A spin glass with local fields on the square-octagon lattice, repeating every 24 sites

The infinite square-octagon lattice consists of the integer points (x, y) with exactly one coordinate divisible by 3, with metric R² = x² + y². Spins σ = ±1 have H = −Σ J σσ′ − Σ η σ, with bonds on the pairs at R² = 1 and those at 2. The couplings have periods (9,0) and (0,6). A cell's sites are a (1,0), b (2,0), c (4,0), d (5,0), e (7,0), f (8,0), g (0,1), h (3,1), i (6,1), j (0,2), k (3,2), l (6,2), m (1,3), n (2,3), o (4,3), p (5,3), q (7,3), r (8,3), s (0,4), t (3,4), u (6,4), v (0,5), w (3,5), x (6,5). Two letters name a bond, which may cross into the next cell. Unless listed, J = 1 and η = 0.

Sample 1: J = −1 on ag, jm, pu; η = −1 on f, i; η = 1 on d, h, r; η = −2 on m; η = 2 on a, b, e, j.
Sample 2: J = −1 on cd, dx, fv, nt; η = −1 on b, l; η = −2 on s, t, u; η = 2 on m, q, x.
Sample 3: J = −1 on ab, fg; η = −1 on f, v; η = −2 on c; η = 2 on g, i, m.
Sample 4: J = −1 on ab, di, ef, mn, ms, op; η = −1 on b; η = 1 on f, r, w; η = −2 on d, i, m, q, s; η = 2 on h, x.

Bound each sample's ground-state energy per cell, E₀, over all configurations of the infinite lattice.

Per cell, E = −S + 2W, where S is the sum of the strengths |J| and |η|, and W is that sum over the broken (positive) terms. A loop with a negative product of J, or a path [a…b] with a negative product of J and its two end fields, must break one of these terms. If such loops and paths are weighted so that those through each term add to at most its strength, their total weight is at most W. Those tried here repeat no letter, paths have at most 6 terms, and loops must close in the infinite lattice.

Sample 1 has S = 51. Its shortest candidates have 3 terms ([di], [ef], [ei]), and the best weights give W ≥ 2. Breaking ef, i in every cell (a single letter is a field) would pay for these, but gives agfv no break. Allowing up to 4, 5 terms (10, 28 candidates) gives 5, 6.
The certificate puts weight 1 on [di], [ef], jmsr, lpuq, [agj], [hknm]. So E₀ ≥ −51 + 2·6 = −39.
Setting σ = −1 only on m breaks ag, mn, ms, pu, f, i, so W = 6 and E₀ = −39. The shortest loops and paths proved 33% of W.

Sample 2 has S = 50. Its shortest candidates have 3 terms ([lq], [ms], [qu], [ux]), and the best weights give W ≥ 4. Breaking lq, ms, qu, ux in every cell would pay for these, but gives agfv no break. Allowing up to 4, 5, 6, 8 terms (8, 15, 34, 37 candidates) gives 7, 8, 17/2, 9.
The certificate puts weight 1 on [ms], [qu], [ux], agfv, [mjrs]; 1/2 on [lq], diex, knto, [liex], [bhknt], [qlpot], [twcdx], cdilpokh. So E₀ ≥ −50 + 2·9 = −32.
Setting σ = +1 only on d, m, n breaks di, fv, jm, kn, ms, q, x, so W = 9 and E₀ = −32. The shortest loops and paths proved 44% of W. A ground state can break terms with spare strength only at zero density, and here these are ab, bh, bw, ch, cw, ef, gj, mn, pu, qr, sv, tw, b, t.

Sample 3 has S = 46. Its shortest candidates have 4 terms ([cdi], [fei], [gav], [msv], agfv), and the best weights give W ≥ 4. Breaking cd, ef, fg, v in every cell would pay for these, but gives [fvsm] no break. Allowing up to 5, 6 terms (10, 21 candidates) gives 4, 5.
The certificate puts weight 1 on agfv, [cdi], [fei], [msv], [cwtnm]. So E₀ ≥ −46 + 2·5 = −36.
Setting σ = −1 only on a, f, v breaks ag, ef, sv, c, so W = 5 and E₀ = −36. The shortest loops and paths proved 80% of W. Strength is spare on ab, bh, bw, ch, dx, ex, gj, hk, il, jm, jr, kn, ko, lp, lq, op, ot, pu, qr, qu, rs, ux, g.

Sample 4 has S = 54. Its shortest candidates have 3 terms ([bh], [bw], [di], [dx], [ms], [qr], [rs]), and the best weights give W ≥ 5. Breaking di, dx, ms, b, r in every cell would pay for these, but gives [dch] no break. Allowing up to 4 terms (16 candidates) gives 8.
The certificate puts weight 1 on [bh], [di], [ms], [qr], [dch], [fvs], [iex], [qux]. So E₀ ≥ −54 + 2·8 = −38.
Setting σ = +1 only on b, c, d, e, h, k, n, o, t, w, x breaks ei, ms, ux, b, d, f, r, so W = 8 and E₀ = −38. The shortest loops and paths proved 63% of W.

All this took 0.2 s.